Certified correlations of the spin-(5/2, 1) Heisenberg bond-alternating chain

Each cell n ∈ ℤ has spins aₙ and bₙ of lengths 5/2 and 1 (ħ = 1), and

H = Σₙ [aₙ·bₙ + 0.5 bₙ·aₙ₊₁].

Bound the mean of O = aₙ·bₙ, averaged over n, in every ground state, and then other correlations.

Bounds are rounded outwards (lower ones down, upper ones up). Widths come from the printed bounds.

The spectrum of O runs from −3.5 to 2.5. A matrix-product state of bond dimension χ = 32 has energy at most U = −4.5215 per cell. A ground state of H is a trial state for H + tΣₙO, so if that operator's energy is at least L(t), then t⟨O⟩ ≥ L(t) − U.

For t = 1, that operator is the sum of the translates of

K = 2 a₁·b₁ + 0.5 b₁·a₂.

For total spin 4, with a₁ + b₁ of length 3/2, 5/2 or 7/2, the matrix is [[−31/4, √42/6, 0], [√42/6, −27/14, 5√66/42], [0, 5√66/42, 131/28]]. The lowest sectors of K begin at −6.551 for total spin 2, −7.203 for 3 and −7.9463 for 4. The lowest is a root of 32λ³ + 160λ² − 1038λ − 2295. So ⟨O⟩ ≥ (−7.947 + 4.5215)/1 ≥ −3.426.

For t = −0.5, take

K = 0.5 a₁·b₁ + 0.5 b₁·a₂.

For total spin 4, with a₁ + b₁ of length 3/2, 5/2 or 7/2, the matrix is [[−5/2, √42/6, 0], [√42/6, −3/7, 5√66/42], [0, 5√66/42, 13/14]]. The lowest sectors of K begin at −2 for total spin 2, −2.5 for 3 and −3 for 4. So ⟨O⟩ ≤ (−3 + 4.5215)/(−0.5) ≤ −3.043.

Averaged over translations, any state's density matrix on the consecutive sites a₁, b₁, a₂, b₂, a₃, b₃ (written a₁…b₃) has equal marginals on its first and last four spins. Minimizing the energy over all such matrices, at round values of t picked with hindsight from the optimization below, gives:

t | L(t) | ⟨O⟩
−0.5 | −2.965 | ≤ −3.113
−0.2 | −3.8878 | ≤ −3.168
−0.1 | −4.2069 | ≤ −3.146
0.1 | −4.8557 | ≥ −3.342
0.2 | −5.1843 | ≥ −3.314
0.5 | −6.183 | ≥ −3.323

With t optimized for each side (in places only coarsely), and shown rounded, the interval closes as follows. Each row rests on separate certificates, which are not printed. Widths are fractions of the operator's spectral range.

best cluster tried of each length, by L(0) | L(0) | best t found (lower, upper) | ⟨O⟩ | width | time
a₁b₁a₂ | −4.582 | 0.91, −0.457 | −3.426 to −3.045 | 6.4% | 0.7 s
a₁…b₂ | −4.574 | 0.93, −0.443 | −3.392 to −3.045 | 5.8% | 0.2 s
a₁…a₃ | −4.537 | 0.375, −0.256 | −3.327 to −3.126 | 3.4% | 0.7 s
a₁…b₃ | −4.5297 | 0.265, −0.199 | −3.312 to −3.168 | 2.4% | 3 s

Without any U, a₁…b₃ allows −3.5 to 2.5; with U = −3.74999 (χ = 1), −3.5 to −2.037; with U = −4.438 (χ = 2), −3.430 to −2.948; with U = −4.5195 (χ = 4), −3.319 to −3.159.

The same method bounds other means. The last two columns, from the density matrix that gives L(0) and from the trial state, are uncertified.

operator | spectral range | proved on a₁…b₃ | width | at L(0) | trial state
aₙ·bₙ | 6 | −3.312 to −3.168 | 2.4% | −3.245 | −3.247
bₙ·aₙ₊₁ | 6 | −2.706 to −2.419 | 4.8% | −2.569 | −2.549
(aₙ·bₙ)² | 11.25 | 10.833 to 11.430 | 5.3% | 11.150 | 11.158
(bₙ·aₙ₊₁)² | 11.25 | 8.483 to 9.320 | 7.4% | 8.909 | 8.853
aₙ·aₙ₊₁ | 15 | 5.665 to 5.961 | 2.0% | 5.826 | 5.748
bₙ·bₙ₊₁ | 3 | 0.775 to 0.887 | 3.7% | 0.835 | 0.807
aₙ·bₙ₊₁ | 6 | −2.259 to −1.921 | 5.6% | −2.097 | −2.001
bₙ·aₙ₊₂ | 6 | −2.259 to −1.843 | 6.9% | −2.097 | −1.915
aₙ·aₙ₊₂ | 15 | 5.231 to 5.961 | 4.9% | 5.826 | 5.336

These averages over n have consequences. The spins aₙ and bₙ are entangled for at least some n, as −3.168 < −2.5, the limit for separable states.